Free energy of the three-state Potts antiferromagnet on the triangle-centred kagome lattice with two types of bond

The infinite triangle-centred kagome lattice has sites A to E in each cell (x,y). With a bare letter meaning cell 0, the bonds of type 1 are the translates of B–C, B–C(−1,0), B–E, B–E(0,−1), C–E and C–E(1,−1); those of type 2 are the translates of A–B, A–C(−1,0), A–E(0,−1), B–D, C–D and D–E. Each site has one of the colours a, b, c, and δᵢⱼ is 1 for equal colours and 0 otherwise. The Boltzmann weight has a factor (1/4)^δᵢⱼ for each bond of type 1 and (1/2)^δᵢⱼ for each bond of type 2. Z sums these weights on a box of N sites with free boundaries. Bound p = lim (ln Z)/N, which is −βf per site.

Bounds are rounded outwards (lower ones down, upper ones up). Gaps and percentages come from the printed numbers.

The best product state found is uniform. By Gibbs–Bogoliubov, p is at least any state's entropy plus its mean log weight, here ln 3 + (2/5) ln(1/4) + (2/5) ln(1/2), so p ≥ 0.2668.

Order the sites by y, then x, then letter, and write the weight as a product of one factor W per site, which depends on that site and on a few earlier ones, its shield. Summing over the last site turns its W into a number R(shield), and so on backwards, so each site multiplies Z by between min R and max R. Moving a positive factor from some sites in one W to their translates in another leaves p unchanged, and can make R more even. Each site is numbered 0, and its shield 1, 2, … is the first k of its list, but always includes those before the semicolon, with which it interacts.
A: C(−1,0), E(0,−1); E(1,−1), E(−1,0), E(2,−1), E(−2,0), E(3,−1)
B: A, C(−1,0), E(0,−1); E(1,−1), E(−1,0), E(2,−1), E(−2,0)
C: B, E(1,−1); E(2,−1), E(−1,0), E(3,−1), E(−2,0), E(4,−1)
D: C, B; E(−1,0), E(2,−1), E(−2,0), E(1,−1), E(3,−1)
E: D, C, B; E(−1,0), E(2,−1), E(−2,0), E(1,−1)
Shield states are listed up to permuting the colours.

With nothing moved, only the sites that interact with site 0 matter.
A: W = (1/2)^(δ₀₁ + δ₀₂), so R(aa) = 1/4 + 2 = 9/4, R(ab) = 2×1/2 + 1 = 2.
B: W = (1/4)^(δ₀₂ + δ₀₃) · (1/2)^δ₀₁, so R(aaa) = 1/32 + 2 = 65/32, R(aab) = R(aba) = 1/8 + 1/4 + 1 = 11/8, R(abb) = 1/2 + 1/16 + 1 = 25/16, R(abc) = 1/2 + 2×1/4 = 1.
C: W = (1/4)^(δ₀₁ + δ₀₂), so R(aa) = 1/16 + 2 = 33/16, R(ab) = 2×1/4 + 1 = 3/2.
D: W = (1/2)^(δ₀₁ + δ₀₂), so R(aa) = 1/4 + 2 = 9/4, R(ab) = 2×1/2 + 1 = 2.
E: W = (1/4)^(δ₀₂ + δ₀₃) · (1/2)^δ₀₁, so R(aaa) = 1/32 + 2 = 65/32, R(aab) = R(aba) = 1/8 + 1/4 + 1 = 11/8, R(abb) = 1/2 + 1/16 + 1 = 25/16, R(abc) = 1/2 + 2×1/4 = 1.
Hence 2 × 1 × 3/2 × 2 × 1 ≤ e^(5p) ≤ 9/4 × 65/32 × 33/16 × 9/4 × 65/32, and 0.358 ≤ p ≤ 0.753.

At k = 2, move factors from 1,2 of A to 0,2 of C; 1,2 of B to 0,1 of A; 1,3 of B to 0,2 of A; 2,3 of B to 0,2 of C; 1,2 of D to 0,1 of C; 2,3 of E to 0,1 of C; 1,2 of E to 0,1 of D and 1,3 of E to 0,2 of D.
A: W = (1/2)^(δ₀₁ + δ₀₂) · (13/14)^δ₁₂ · (6/5)^(δ₀₁ + δ₀₂), so R(aa) = 117/350 + 2×13/14 = 767/350, R(ab) = 2×3/5 + 1 = 11/5.
B: W = (1/4)^(δ₀₂ + δ₀₃) · (1/2)^δ₀₁ · (5/6)^(δ₁₂ + δ₁₃) · (5/7)^δ₂₃, so R(aaa) = 0.016 + 2×0.496 = 1.008, R(aab) = R(aba) = 0.1042 + 0.2083 + 0.8333 ≈ 1.146, R(abb) = 0.357 + 0.045 + 0.714 = 1.116, R(abc) = 0.500 + 2×0.250 = 1.000.
C: W = (1/4)^(δ₀₁ + δ₀₂) · (14/13)^(δ₀₁ + δ₀₂) · (7/5)^(δ₀₁ + δ₀₂), so R(aa) = 0.142 + 2 = 2.142, R(ab) = 2×0.377 + 1 = 1.754.
D: W = (1/2)^(δ₀₁ + δ₀₂) · (13/14)^δ₁₂ · (6/5)^(δ₀₁ + δ₀₂), so R(aa) = 117/350 + 2×13/14 = 767/350, R(ab) = 2×3/5 + 1 = 11/5.
E: W = (1/4)^(δ₀₂ + δ₀₃) · (1/2)^δ₀₁ · (5/7)^δ₂₃ · (5/6)^(δ₁₂ + δ₁₃), so R(aaa) = 0.016 + 2×0.496 = 1.008, R(aab) = R(aba) = 0.1042 + 0.2083 + 0.8333 ≈ 1.146, R(abb) = 0.357 + 0.045 + 0.714 = 1.116, R(abc) = 0.500 + 2×0.250 = 1.000.
Hence, rounding outwards, 767/350 × 1.000 × 1.753 × 767/350 × 1.000 ≤ e^(5p) ≤ 11/5 × 1.146 × 2.143 × 11/5 × 1.146, and 0.426 ≤ p ≤ 0.523.

Next, arbitrary moved factors are optimized for each side separately, the lower one by a local search. The upper bound is then the Markov entropy decomposition, which replaces the entropy per site by that of a site given its shield. Gaps are relative to Δ = p − 0.2668, the gain over uniformly random states, which is 0.207 at the midpoint of the best bounds.
k | shield states | p ≥ | p ≤ | gap/Δ | time
2 | 16 | 0.459 | 0.499 | 19% | 0.1 s
3 | 25 | 0.459 | 0.499 | 19% | 0.09 s
4 | 70 | 0.4705 | 0.4771 | 3.2% | 0.1 s
5 | 205 | 0.4714 | 0.4760 | 2.2% | 0.2 s
6 | 610 | 0.4727 | 0.4744 | 0.82% | 0.7 s
7 | 1,825 | 0.47340 | 0.47387 | 0.23% | 6 s

The Bethe approximation, 0.5346, lies 29% of Δ above the best upper bound. At k = 5, the upper bound is 0.753 with nothing moved, no better with one-site factors, 0.4823 with pairs, 0.4761 with triples and 0.4760 with four-site factors, as with all factors.

The local distribution that attains the k = 7 upper bound has, uncertified, ⟨δᵢⱼ⟩ = 0.159 on type 1 and ⟨δᵢⱼ⟩ = 0.266 on type 2, against 0.333 and 0.333 in the product state. With the weight (1/2)^(δᵢⱼ) changed to w^(δᵢⱼ), w = 10/21 gives p ≤ 0.45844 and w = 21/40 gives p ≤ 0.48957. As p is convex in ln w, with slope (6/5)⟨δᵢⱼ⟩ on type 2, chords to p ≥ 0.47340 prove 0.255 ≤ ⟨δᵢⱼ⟩ ≤ 0.277, averaged over bonds of type 2.